A two-dimensional donor in a disc with a magnetic field, a flux line and a Robin wall: local-energy bounds

In effective atomic units, H = ½(−i∇ + A)² − 1/r acts in the 2D continuum region r < 2, with ∂ψ/∂r = 0.25ψ at r = 2. The vector potential A_φ = r + 0.5/r describes a uniform field B = 2 and a line of 0.5 flux quanta at the centre. States go as e^(imφ). The wave function is regular at r = 0. Bound E, the lowest level with m = 0, from both sides. Levels are counted within that sector.

Bounds are rounded outwards (lower ones down, upper ones up). Gaps come from the printed numbers.

Here ½(m/r + A_φ)² = 0.125/r² + 0.5 + ½r², so the kinetic energy has angular momentum 1/2.

Put r = 2x and write the radial function as r^(1/2) f(x). On 0 < x < 1,
  Hf = [−x f″ − 2f′ − (4 − 4x − 16x³)f]/(8x).
The boundary condition is f′(1) = 0. If f > 0 inside, E lies between the extremes of the local energy e = Hf/f (Barta). For e to stay finite, f needs f′(0) = −2f(0) (the cusp).

For f = a₀ + a₁x + a₂x² that means 2a₀ + a₁ = 0 and a₁ + 2a₂ = 0, so f = 1 − 2x + x². It has a multiple zero at an end, and gives no two-sided bound.

Degree 3 allows:
  f = 7 − 14x + 10x² − 2x³,
  f′ = −14 + 20x − 6x²,
  f″ = 20 − 12x,
  8x·Hf = 24x − 72x² + 160x³ − 232x⁴ + 160x⁵ − 32x⁶,
  e = (3 − 9x + 20x² − 29x³ + 20x⁴ − 4x⁵)/(7 − 14x + 10x² − 2x³).
Expand both polynomials in x^j(1 − x)^(5 − j):
j | numerator | denominator | ratio
0 | 3 | 7 | 0.429
1 | 6 | 21 | 0.286
2 | 14 | 24 | 0.583
3 | 7 | 14 | 0.500
4 | 1 | 5 | 0.200
5 | 1 | 1 | 1.000
The denominators are positive, so f has no other zero and e is a weighted mean of the ratios. Rows 4 and 5 prove 0.200 ≤ E ≤ 1.000. Subdivision sharpens that to 0.392 ≤ E ≤ 1.000, with e least near x = 0.18.

Degree 7 does better:
  f = 25 − 50x + 34x² − 11x³ + 18x⁴ − 22x⁵ + 10x⁶ − x⁷,
  f′ = −50 + 68x − 33x² + 72x³ − 110x⁴ + 60x⁵ − 7x⁶,
  f″ = 68 − 66x + 216x² − 440x³ + 300x⁴ − 42x⁵,
  8x·Hf = 96x − 204x² + 220x³ − 256x⁴ + 284x⁵ − 248x⁶ + 332x⁷ − 356x⁸ + 160x⁹ − 16x¹⁰,
  e = (24 − 51x + 55x² − 64x³ + 71x⁴ − 62x⁵ + 83x⁶ − 89x⁷ + 40x⁸ − 4x⁹)/(50 − 100x + 68x² − 22x³ + 36x⁴ − 44x⁵ + 20x⁶ − 2x⁷).
Expand both polynomials in x^j(1 − x)^(9 − j):
j | numerator | denominator | ratio
0 | 24 | 50 | 0.4800
1 | 165 | 350 | 0.4714
2 | 511 | 1068 | 0.4785
3 | 909 | 1854 | 0.4903
4 | 1010 | 2032 | 0.4970
5 | 712 | 1486 | 0.4791
6 | 350 | 744 | 0.4704
7 | 129 | 252 | 0.5119
8 | 27 | 54 | 0.5000
9 | 3 | 6 | 0.5000
Rows 6 and 7, rounded outwards, prove 0.4704 ≤ E ≤ 0.5120. Subdivision sharpens that to 0.4769 ≤ E ≤ 0.5006, with e least near x = 0.11.

The next level in the sector is Δ ≈ 1.89 higher. Polynomials fitted to flatten e about a numerical solution's energy, checked exactly, give:
degree | lower | upper | gap/Δ | seconds
4 | 0.40 | 0.57 | 0.090 | 0.007
6 | 0.4826 | 0.4910 | 0.0044 | 0.009
8 | 0.48660 | 0.48722 | 3.3e-4 | 0.01
10 | 0.4869035 | 0.4869074 | 2.1e-6 | 0.02
13 | 0.486905426 | 0.486905466 | 2.1e-8 | 0.02

At E ≈ 0.4869 the eigenfunction's series begins 1 − 2x + 1.35x² − 0.468x³ + 0.901x⁴ − 1.19x⁵, and f/25 begins 1 − 2x + 1.36x² − 0.44x³ + 0.72x⁴ − 0.88x⁵. The printed f of degree 7 has ⟨r⟩ ≈ 1.036, against 1.033 for the eigenfunction (both uncertified). Its bounds are 0.013 Δ apart, while its mean energy is only 1.1e-5 Δ above E (from unrounded values).

The sector's lowest level of H + g/r is concave in g, with slope ⟨1/r⟩. Local-energy bounds put it above 0.6175 at g = 0.1, above 0.3500 at g = −0.1 and below 0.4870 at g = 0. The two chords give 1.305 ≤ ⟨1/r⟩ ≤ 1.370.